Heat-bath dynamics of sequences of 4 letters with forbidden neighbours

Each site of an infinite chain holds one of a, b, c, d. There may be no string bb, cc, cd, dc or dd. A configuration's weight has a factor 3 for each c. At rate 1 each site is redrawn given all the others. Bound the generator's gap Δ in equilibrium.

All bounds are rounded outwards (lower ones down, upper ones up). The percentage width comes from the printed bounds, as does the percentage after “at least”, which is rounded down.

Minus the generator is H = Σhᵢ, with projectors hᵢ = 1 − (conditional average over site i). In each context, with a dot for that site, the odds of a:b:c:d are
1:1:3:1 in a·a
1:0:3:1 in a·b b·a b·b
1:1:0:0 in a·c a·d c·a c·c c·d d·a d·c d·d
Elsewhere its value is forced.
The moves connect all fillings of 2 or more sites, so only constants are invariant.

Path coupling gives Δ ≥ κ if a one-site difference between two copies always heals faster, by κ, than it spreads. The same update rule extends to forbidden configurations, so the copies may pass through those. The difference heals at rate 1, and spreads at the total variation by which it shifts a neighbour's law. When the site beyond is a, b, c, d, that is:
difference | either side | worst total
a/b | 1/6, 0, 1/2, 1/2 | 1
a/c | 2/3, 4/5, 0, 0 | 8/5
a/d | 2/3, 4/5, 0, 0 | 8/5
b/c | 4/5, 4/5, 1/2, 1/2 | 8/5
b/d | 4/5, 4/5, 1/2, 1/2 | 8/5
c/d | 0, 0, 0, 0 | 0
So κ = 1 − 8/5 = −3/5, which fails.

On 2 free sites (in parentheses) between fixed ones, the slowest blocks of H are
a(11 fillings, from aa)a: characteristic polynomial x(x − 1)²(x − 2)⁴(30x² − 35x + 7)(30x² − 85x + 57), eigenvalues 0, (35 − √385)/60, (35 + √385)/60, 1 (×2), (85 − √385)/60, …
a(aa,ac,ad,ba,bc,bd,ca,da)b (and 1 more with this spectrum): [[49,−18,−6,−5,0,0,−15,−5], [−6,27,−6,0,−15,0,0,0], [−6,−18,39,0,0,−15,0,0], [−5,0,0,49,−18,−6,−15,−5], [0,−15,0,−6,27,−6,0,0], [0,0,−15,−6,−18,39,0,0], [−5,0,0,−5,0,0,15,−5], [−5,0,0,−5,0,0,−15,25]]/30, characteristic polynomial x(x − 1)³(x − 2)²(15x² − 30x + 7), eigenvalues 0, (15 − 2√30)/15, 1 (×3), (15 + 2√30)/15, 2 (×2)
b(aa,ac,ad,ca,da)b: [[8,−3,−1,−3,−1], [−1,2,−1,0,0], [−1,−3,4,0,0], [−1,0,0,2,−1], [−1,0,0,−3,4]]/5, eigenvalues 0, 1/5, 1 (×2), 9/5
c(aa,ab,ba)c (and 3 more with this spectrum): [[2,−1,−1], [−1,1,0], [−1,0,1]]/2, eigenvalues 0, 1/2, 3/2

The transfer matrix on a, b, c, d is [[1,1,3,1], [1,0,3,1], [1,1,0,0], [1,1,0,0]]. From x(x³ − x² − 9x − 4) = 0 its top eigenvalue is 3.714, with left vector (1, 0.7878, 1.444, 0.4814) and right (1, 0.7878, 0.4814, 0.4814). Unrounded, these give P(aa) = 0.106, P(ab) = 0.083, P(ac) = 0.153, P(ad) = 0.051, P(ba) = 0.083, P(bc) = 0.120, P(bd) = 0.040, P(ca) = 0.153, P(cb) = 0.120, P(da) = 0.051, P(db) = 0.040.

Upper bounds. A test function Σₓe^(ikx)uₓ gives Δ ≤ f/S, its Dirichlet form over its variance, per site. Below, [w] is 1 where the string w occurs and 0 elsewhere. For u = [b] − [c] at k = π, f sums probability × rate × |change|² over one direction of each move that contributes: a(b→a)a 0.0285 × 1/6 × 1; a(b→a)c 0.0411 × 1/2 × 1; a(b→a)d 0.0137 × 1/2 × 1; a(c→a)a 0.0854 × 1/6 × 1; a(c→a)b 0.0673 × 1/5 × 1; a(c→b)a 0.0854 × 1/6 × 4; a(d→b)a 0.0285 × 1/6 × 1; a(d→c)a 0.0285 × 1/2 × 1; a(d→c)b 0.0224 × 3/5 × 1; b(c→a) 0.120 × 1/5 × 1; b(d→c) 0.0401 × 3/5 × 1; c(b→a) 0.120 × 1/2 × 1; d(b→a) 0.0401 × 1/2 × 1. S is the Fourier sum of the covariances at all distances, and both come from unrounded values. The best few distinct bounds from each length of string, with k the best multiple of π/2 or π/3 for each u:
u | mean | covariance at distance 0, 1, … | k | S | f | Δ ≤
[c] | 0.273 | 0.198, −0.0745, 0.0443 | π | 0.5687 | 0.1177 | 0.207
[a] − [c] | 0.120 | 0.651, −0.214, 0.111 | π | 1.62 | 0.402 | 0.249
[b] − [c] | −0.0293 | 0.516, −0.241, 0.141 | π | 1.70 | 0.277 | 0.163
[b] − [d] | 0.153 | 0.311, −0.103, 0.0566 | π | 0.7977 | 0.2145 | 0.269
[ac] | 0.153 | 0.129, −0.0233, 0.00991 | π | 0.22250 | 0.12973 | 0.584
[bc] | 0.120 | 0.106, −0.0145, 0.0117 | π | 0.1956 | 0.1082 | 0.554
Optimizing u on 2, 3, 4, 5 sites (7, 22, 63, 187 parameters, 0.2 s) gives Δ ≤ 0.0912, 0.0760, 0.0758, 0.0758 at k = π.

Lower bounds. Let εₘ be the least nonzero level of m consecutive terms with the worst fixed boundary. Terms more than 1 apart commute, so their products are ≥ 0, and ‖h‖ ≤ 1. Squaring the block and adding its translates, as Knabe did, then gives Δ ≥ (mεₘ − 1)/(m − 1), which no length below makes positive. More flexibly, a semidefinite program makes Σᵢⱼhᵢhⱼ/(m − |i − j|) − γΣhᵢ/m + Y⊗1 − 1⊗Y ≥ 0 on the block, where Y acts on the excited states of m − 1 terms, within each class of strings that they connect. Over all translates Y cancels and only distant products are missing, so H² ≥ γH and Δ ≥ γ.
m | largest matrix | εₘ ≥ | that boundary | unknowns in Y | γ | seconds
2 | 11 | 1/5 | b…b | 23 | fails (≈ −0.50) | 0.04
3 | 33 | 0.1760 | a…a | 277 | fails (≈ −0.0047) | 0.1
4 | 96 | 0.1448 | a…a | 2626 | 0.0734 | 5
5 | 283 | 0.1255 | a…a | – | not run | 0.2

What mattered at m = 4. Each version of that inequality is limited by a worst block state (uncertified), whose products at distance 0, 1, … add up to about the best γ, in units of its energy. With Y = 0 it has 17, 33, 33, 17% of its energy on successive terms, whereas Y forces equal shares.
version | % of its energy in the leading contexts | products by distance | γ
Y = 0 | a·a: 56, a·b: 15, b·a: 15, b·b: 9, the rest: 5 | 1.000, −1.201, 0.103, 0.001 | none
no products beyond distance 1 | a·a: 52, a·b: 18, b·a: 18, b·b: 10, the rest: 2 | 1.000, −1.190 | none
full | a·a: 52, a·b: 16, b·a: 16, b·b: 10, the rest: 6 | 1.0000, −1.0111, 0.0839, 0.0006 | 0.0734

So 0.0734 ≤ Δ ≤ 0.0758, a width of 3.2% of the upper bound. The level ε₅ exceeds Δ by at least 65%.